A two-dimensional donor in a disc with a harmonic potential: Temple and Lehmann bounds

In effective atomic units, H = −½∇² − 2/r + ½r² acts in the 2D continuum region r < 1, with ψ = 0 at r = 1. States go as e^(imφ). Enclose E, the second level with m = −1. Levels are counted within that sector.

Bounds, including intermediate ones, are rounded outwards (lower ones down, upper ones up). Gaps and percentages come from the printed numbers.

If E < ρ ≤ E₃, the third level, then (H − E)(H − ρ) ≥ 0. That gives Temple's E ≥ ⟨H⟩ − variance/(ρ − ⟨H⟩) whenever ⟨H⟩ < ρ. The term ½r² is at least 0. Removing the wall at r = 1 lowers every level, to the Coulomb level n = 1 + 5/2 = 7/2, so E₃ ≥ −2²/(2·3.5²) ≥ −0.1633. A share 0.13 of the kinetic energy holds −2/r above its level n = 3/2, −(8/9)/0.13. The other 0.87 sees the empty cavity, whose third level exceeds 51.74, so E₃ ≥ 0.87·51.74 − (8/9)/0.13 ≥ 38.17. The tangent 2/r ≤ (7/32)/r² + 32/7 turns the empty cavity's Bessel order 1 into 3/4. That function's third positive zero exceeds 9.801, so E₃ ≥ 9.801²/2 − 32/7 ≥ 43.45. Rounding down, take ρ = 43.

Put r = x and write the radial function as r f(x). On 0 < x < 1,
  Hf = [−x f″ − 3f′ − (4 − x³)f]/(2x).
The measure is x³ dx, and f needs f(1) = 0. The first four basis functions are
  f₁ = 1 − x,  Hf₁ = −(1/2)/x + 2 + ½x² − ½x³
  f₂ = x − x²,  Hf₂ = −(3/2)/x + 2 + 2x + ½x³ − ½x⁴
  f₃ = x² − x³,  Hf₃ = −4 + (11/2)x + 2x² + ½x⁴ − ½x⁵
  f₄ = x³ − x⁴,  Hf₄ = −(15/2)x + 10x² + 2x³ + ½x⁵ − ½x⁶
i, j | ⟨fᵢ, fⱼ⟩ | ⟨fᵢ, Hfⱼ⟩ | ⟨Hfᵢ, Hfⱼ⟩
1, 1 | 1/60 | 103/1680 | 4939/10080
1, 2 | 1/105 | 11/252 | 17207/27720
2, 2 | 1/168 | 41/1008 | 1457/1584
1, 3 | 1/168 | 163/5040 | 37201/55440
2, 3 | 1/252 | 17/495 | 372763/360360
3, 3 | 1/360 | 1747/55440 | 895007/720720
1, 4 | 1/252 | 86/3465 | 251213/360360
2, 4 | 1/360 | 113/3960 | 263539/240240
3, 4 | 1/495 | 20011/720720 | 123523/90090
4, 4 | 1/660 | 18439/720720 | 4501381/2882880

The 2×2 secular equation 216ε² − 5370ε + 14945 = 0 has roots 3.1932 and 21.668 (rounded up), so E ≤ 21.668. Lehmann's vector, which maximizes the Temple bound, is near
  f = 5f₁ − 9f₂ = 5 − 14x + 9x²,
  Hf = 11/x − 8 − 18x + (5/2)x² − 7x³ + (9/2)x⁴,
with ⟨H⟩ = 151/7 ≈ 21.57 and variance 276.0. Subtracting 276.0/21.43 ≈ 12.88 gives E ≥ 8.6.
The 3×3 secular equation 1452ε³ − 112596ε² + 1921339ε − 5032978 = 0 has roots 3.1921, 19.966 and 54.388 (rounded up), so E ≤ 19.966. Lehmann's vector is near
  f = 4f₁ − 11f₂ + 6f₃ = 4 − 15x + 17x² − 6x³,
  Hf = (29/2)/x − 38 + 11x + 14x² − (15/2)x³ + (17/2)x⁴ − 3x⁵,
with ⟨H⟩ = 441/22 ≈ 20.045 and variance 54.02. Subtracting 54.02/22.96 ≈ 2.353 gives E ≥ 17.69.
The 4×4 secular equation ε⁴ − 179.2308ε³ + 8922.299ε² − 130087.8ε + 330005.2 ≈ 0 has roots 3.1914, 19.463, 49.724 and 106.86 (rounded up), so E ≤ 19.463. Lehmann's vector is near
  f = 8f₁ − 2f₂ − 41f₃ + 31f₄ = 8 − 10x − 39x² + 72x³ − 31x⁴,
  Hf = −1/x + 176 − 462x + 232x² + 57x³ − (39/2)x⁴ + 36x⁵ − (31/2)x⁶,
with ⟨H⟩ = 147036/7501 ≈ 19.602 and variance 7.313. Subtracting 7.313/23.40 ≈ 0.313 gives E ≥ 19.289.

More polynomials close the gap, which is given relative to Δ = E₃ − E ≈ 26.5:
functions | Ritz upper | Temple with Ritz's vector | Lehmann lower | gap/Δ | seconds
2 | 22 | 8 | 8 | 0.53 | 0.002
3 | 20.0 | 17.4 | 17.7 | 0.087 | 0.002
4 | 19.47 | 18.84 | 19.30 | 0.0064 | 0.004
5 | 19.421 | 19.374 | 19.402 | 7.2e-4 | 0.005
7 | 19.417352 | 19.417195 | 19.417279 | 2.8e-6 | 0.009
9 | 19.417346622 | 19.417346457 | 19.417346551 | 2.7e-9 | 0.01

The lower bound that each floor gives, with four functions (the last is min Hψ/ψ for a polynomial with two nodes):
floor | ρ | Lehmann
free atom | −0.1633 | no bound
shared kinetic energy | 38.17 | 19.228
inverse-square tangent | 43.45 | 19.313
local energy | 45.8 | 19.342
At ρ = 43, raising the lower bound from 19.30 to 19.417346551 closes 69% of the 4-function gap.

Local-energy bounds on the lowest level at four values of m:
m | lower | upper
0 | −7.885 | −7.884
1 | 3.191 | 3.192
2 | 9.887 | 9.888
3 | 17.424 | 17.425
So E lies above the lowest levels of m = 0, 1, 2 and 3.